A two-dimensional donor in a disc with a magnetic field: hypervirial bounds

In effective atomic units, H = ½(−i∇ + A)² − 1/r acts in the 2D continuum region r < 6, with ψ = 0 at r = 6. The vector potential A_φ = 0.125r describes a uniform field B = 0.25. States go as e^(imφ). Use moments of the density to locate E, the lowest level with m = −3, and its force on the wall at r = R = 6, meaning −∂E/∂R at fixed potential. Levels are counted within that sector.

Bounds, including intermediate ones, are rounded outwards (lower ones down, upper ones up), and the e at which the search starts is rounded down. Gaps come from the printed numbers.

Here ½(m/r + A_φ)² = 4.5/r² − 0.375 + 0.0078125r². With r = 6x and e = 72E, u = √r × (radial function) obeys −u″ + Qu = eu, where Q = (35/4)/x² − 12/x − 27 + (81/4)x². Let ∫u² dx = 1 and w = u′(1)². For g(0) = 0, the commutator with g∂ + ∂g gives ⟨Dg⟩ = g(1)w, where Dg = ½g‴ + 2(e − Q)g′ − Q′g. So
  g = x: w = 2e + 12⟨1/x⟩ + 54 − 81⟨x²⟩
  g = x²: w = 4e⟨x⟩ − (35/2)⟨1/x⟩ + 36 + 108⟨x⟩ − (243/2)⟨x³⟩
  g = x³: w = 6e⟨x²⟩ − 32 + 60⟨x⟩ + 162⟨x²⟩ − 162⟨x⁴⟩
  g = x⁴: w = 8e⟨x³⟩ − (81/2)⟨x⟩ + 84⟨x²⟩ + 216⟨x³⟩ − (405/2)⟨x⁵⟩
  g = x⁵: w = 10e⟨x⁴⟩ − 40⟨x²⟩ + 108⟨x³⟩ + 270⟨x⁴⟩ − 243⟨x⁶⟩
  g = x⁶: w = 12e⟨x⁵⟩ − (55/2)⟨x³⟩ + 132⟨x⁴⟩ + 324⟨x⁵⟩ − (567/2)⟨x⁷⟩
  g = x⁷: w = 14e⟨x⁶⟩ + 156⟨x⁵⟩ + 378⟨x⁶⟩ − 324⟨x⁸⟩
  g = x⁸: w = 16e⟨x⁷⟩ + (91/2)⟨x⁵⟩ + 180⟨x⁶⟩ + 432⟨x⁷⟩ − (729/2)⟨x⁹⟩
If Dg > 0 inside and g(1) ≤ 0, the two sides have opposite signs, so no level has that e. Dg is linear in e, so checking two energies excludes all between. The windows below are placed knowing the levels, from local-energy bounds.

The terms −0.375 + 0.0078125r² are at least −0.375. Removing the wall at r = 6 lowers every level, to the Coulomb level n = 3 + 1/2 = 7/2, so E ≥ −1²/(2·3.5²) − 0.375 ≥ −0.4159. The search therefore starts at e = −30.

g = x − 2x² + x³ has g(1) = 0 and
  x·Dg = e(2x − 8x² + 6x³) + 47 − 50x − 156x² + 81x³ + 243x⁴ − 162x⁵.
At e = −30 that is 47 − 110x + 84x² − 99x³ + 243x⁴ − 162x⁵, which stays above 2.9 on 0 < x < 1, coming closest near x = 1.
At e = −14 that is 47 − 78x − 44x² − 3x³ + 243x⁴ − 162x⁵, which stays above 0.86 on 0 < x < 1, coming closest near x = 0.72.
This excludes −30 ≤ e ≤ −14.

g = x − 4x³ + 3x⁴ has g(1) = 0 and
  x·Dg = e(2x − 24x³ + 24x⁴) + 12 + 182x − (723/2)x² − 477x³ + 648x⁴ + 648x⁵ − (1215/2)x⁶.
At e = −14 that is 12 + 154x − (723/2)x² − 141x³ + 312x⁴ + 648x⁵ − (1215/2)x⁶, which stays above 5.6 on 0 < x < 1, coming closest near x = 0.64.
At e = −9 that is 12 + 164x − (723/2)x² − 261x³ + 432x⁴ + 648x⁵ − (1215/2)x⁶, which stays above 0.64 on 0 < x < 1, coming closest near x = 0.66.
This excludes −14 ≤ e ≤ −9.

g = x − 2x² + 14x³ − 40x⁴ + 39x⁵ − 12x⁶ has g(1) = 0 and
  x·Dg = e(2x − 8x² + 84x³ − 320x⁴ + 390x⁵ − 144x⁶) + 47 − 466x + 2244x² − 2733x³ − 3855x⁴ + 6678x⁵ + 4212x⁶ − 9477x⁷ + 3402x⁸.
At e = −9 that is 47 − 484x + 2316x² − 3489x³ − 975x⁴ + 3168x⁵ + 5508x⁶ − 9477x⁷ + 3402x⁸, which stays above 5.1 on 0 < x < 1, coming closest near x = 0.63.
At e = −6 that is 47 − 478x + 2292x² − 3237x³ − 1935x⁴ + 4338x⁵ + 5076x⁶ − 9477x⁷ + 3402x⁸, which stays above 0.24 on 0 < x < 1, coming closest near x = 0.64.
This excludes −9 ≤ e ≤ −6.

g = x − 16x² + 118x³ − 462x⁴ + 976x⁵ − 1113x⁶ + 645x⁷ − 149x⁸ has g(1) = 0 and
  x·Dg = e(2x − 64x² + 708x³ − 3696x⁴ + 9760x⁵ − 13356x⁶ + 9030x⁷ − 2384x⁸) + 292 − 4298x + 24063x² − 58813x³ + (76335/2)x⁴ + 97488x⁵ − (346433/2)x⁶ − 20178x⁷ + (502335/2)x⁸ − 208980x⁹ + (108621/2)x¹⁰.
At e = 18 that is 292 − 4262x + 22911x² − 46069x³ − (56721/2)x⁴ + 273168x⁵ − (827249/2)x⁶ + 142362x⁷ + (416511/2)x⁸ − 208980x⁹ + (108621/2)x¹⁰, which stays above 0.91 on 0 < x < 1, coming closest near x = 0.77.
At e = 22 that is 292 − 4254x + 22655x² − 43237x³ − (86289/2)x⁴ + 312208x⁵ − (934097/2)x⁶ + 178482x⁷ + (397439/2)x⁸ − 208980x⁹ + (108621/2)x¹⁰, which stays above 0.43 on 0 < x < 1, coming closest near x = 0.44.
This excludes 18 ≤ e ≤ 22.

Local-energy bounds show that the lowest level is the only one between e = −6 and 18, with the next Δ ≈ 49.4 higher. For each degree of g, linear programs extend chains of excluded windows inwards from those two values until the steps become small, each aimed part of the way to the known level and checked exactly. On what is left, any g with g(1) = 1 puts w between the extremes of Dg.
degree | new windows | e ≥ | e ≤ | gap/Δ | w ≥ | w ≤ | seconds
4 | 0 | −6 | 18 | 0.49 | 27 | 80 | 0.06
6 | 2 | −4 | 18 | 0.45 | 33 | 80 | 0.1
8 | 12 | 1.5 | 6.2 | 0.095 | 44.1 | 53.7 | 0.3
10 | 13 | 2.70 | 3.30 | 0.012 | 46.5 | 47.8 | 0.4
12 | 14 | 3.002 | 3.083 | 0.0016 | 47.17 | 47.34 | 0.6
14 | 13 | 3.028 | 3.039 | 2.2e-4 | 47.226 | 47.247 | 0.7
16 | 18 | 3.03502 | 3.03553 | 1.0e-5 | 47.2387 | 47.2399 | 1
The best of these give 0.0421530 ≤ E ≤ 0.0421602, and the force w/(2R³) = w/432 lies between 0.1093488 and 0.1093517.

The eigenfunction has e ≈ 3.035, ⟨1/x⟩ ≈ 1.6997, ⟨x⟩ ≈ 0.62488 and ⟨x²⟩ ≈ 0.41022 (uncertified), so the first relation reads w ≈ 6.070 + 20.396 + 54.000 − 33.228 ≈ 47.2.